32 particles with the logarithmic repulsion −ln r in a periodic 2D cell

32 identical classical particles lie in a periodic cell of area 32, which is a √3 : 2 rectangle. They and their images interact by v(r) = −ln r, in a uniform neutralizing background. Enclose e₀, the least value of the energy per particle e.

Bounds, including those on the frustration, are rounded outwards (lower ones down, upper ones up). Gaps come from the printed bounds.

The edges are 5.264, 6.079, and the wave exp(2πik·x) with indices (n₁ n₂) has k² = q/110.851, where q = 4n₁² + 3n₂². Take Ewald's split v = s + w with s = ½E₁(πr²), and let a hat denote the Fourier transform. Then e = b + ½ Σ s(r) + ½ Σ m ŵ(k). The first sum is over a particle's partners and images, averaged over particles, and the second over k ≠ 0, with m = |Σ exp(2πik·x)|²/1024. The constant is b = [−ŝ(0) − w(0)]/2 = −0.680486. Both sums are nonnegative, so e₀ ≥ −0.6805.

A Bravais lattice fits if its reciprocal basis has integer indices with determinant ±32. The best found are:
basis | q | first three r (partners) | ½ Σ s | ½ Σ m ŵ | e, at most
(4 −4) (5 3) | 112, 127 | 1.005 (2), 1.07 (2), 1.167 (2) | 0.00967 | 0.01201 | −0.65880
(4 −4) (2 6) | 112, 124 | 1.005 (2), 1.058 (2), 1.186 (2) | 0.00980 | 0.01219 | −0.65849
(1 6) (5 −2) | 112, 112 | 1.005 (4), 1.316 (2), 1.52 (2) | 0.01085 | 0.01363 | −0.65600
(3 −5) (4 4) | 111, 112 | 1.001 (2), 1.005 (2), 1.34 (2) | 0.01099 | 0.01381 | −0.65568
None of 304 numerical descents beats the first.

Following Delsarte and Yudin, move a function g(x) = Σ g_k cos(2πk·x)/32 from the first sum to the second. Both stay nonnegative if g lies below s summed over images and g_k ≥ −ŵ(k), and the bound rises by [g₀ − g(0)]/2. Linear programs find g, and Taylor bounds on boxes prove the inequality. Gaps are relative to the 0.0217 between b and the upper bound. Unused waves have g_k = 0, so their ½ Σ m ŵ is dropped, which is listed for the best trial on the same scale. The relaxed (dual) optimum can give an unused wave an impossible m ≤ −0.002, and the first with k² < 5.5 is named.
q up to | waves | lower bound | gap | dropped | violated | seconds
36 | 32 | −0.6788 | 92% | 55% | m(3 1) = −0.30 | 0.09
67 | 64 | −0.6737 | 69% | 55% | m(0 5) = −0.70 | 0.2
124 | 114 | −0.6697 | 50% | 25% | m(6 2) = −0.052 | 0.5
247 | 224 | −0.66024 | 6.6% | under 0.1% | m(6 6) = −0.22 | 0.6
372 | 340 | −0.65987 | 4.9% | under 0.1% | m(6 9) = −0.020 | 0.7
556 | 500 | −0.65986 | 4.9% | under 0.1% | m(7 11) = −0.0082 | 1.4
So −0.65986 ≤ e₀ ≤ −0.65880.

Some waves of the best certificate, with m averaged over those related by symmetry (uncertified; 0 means zero within the solvers' tolerance):
indices | number | q | k | ŵ | ŵ + g_k | m, relaxed | m, trial
(0 1) | 2 | 3 | 0.165 | 5.40 | 5.40 | 0 | 0
(1 0) | 2 | 4 | 0.190 | 3.94 | 3.93 | 0 | 0
(1 1) | 4 | 7 | 0.251 | 2.07 | 2.06 | 0 | 0
(2 5) | 4 | 91 | 0.906 | 0.0147 | 0.00387 | 0 | 0
(5 0) | 2 | 100 | 0.950 | 0.0104 | 0.00062 | 0 | 0
(5 1) | 4 | 103 | 0.964 | 0.00925 | 0.00031 | 0 | 0
(0 6) | 2 | 108 | 0.987 | 0.00765 | 0 | 0.076 | 0
(3 5) | 4 | 111 | 1.001 | 0.00684 | 0 | 0.055 | 0
(1 6) | 4 | 112 | 1.005 | 0.00659 | 0 | 0.043 | 0
(4 4) | 4 | 112 | 1.005 | 0.00659 | 0 | 0.046 | 0.50
(5 2) | 4 | 112 | 1.005 | 0.00659 | 0 | 0.11 | 0
(2 6) | 4 | 124 | 1.058 | 0.00424 | 0 | 0.28 | 0
(5 3) | 4 | 127 | 1.070 | 0.00380 | 0 | 0.32 | 0.50
(4 5) | 4 | 139 | 1.120 | 0.00247 | 0 | 0.25 | 0
(3 6) | 4 | 144 | 1.140 | 0.00207 | 7.2×10⁻⁵ | 0 | 0
(6 0) | 2 | 144 | 1.140 | 0.00207 | 0 | 0.19 | 0
(0 7) | 2 | 147 | 1.152 | 0.00186 | 0 | 0.16 | 0
(6 1) | 4 | 147 | 1.152 | 0.00186 | 0 | 0.11 | 0
(5 4) | 4 | 148 | 1.155 | 0.00180 | 0 | 0.028 | 0
(1 7) | 4 | 151 | 1.167 | 0.00162 | 0 | 0.077 | 0.50
(9 1) | 4 | 327 | 1.718 | 5.10×10⁻⁶ | 0.00023 | 0 | 0.50
Over all waves, and from unrounded values, the trial's ½ Σ (ŵ + g_k) m is 26% of the gap, with 22% from (9 1), and its pairs' s − g is the rest.

The infinite triangular crystal has e = −0.660559. This cell provably frustrates it, by between 0.00069 and 0.0018 per particle.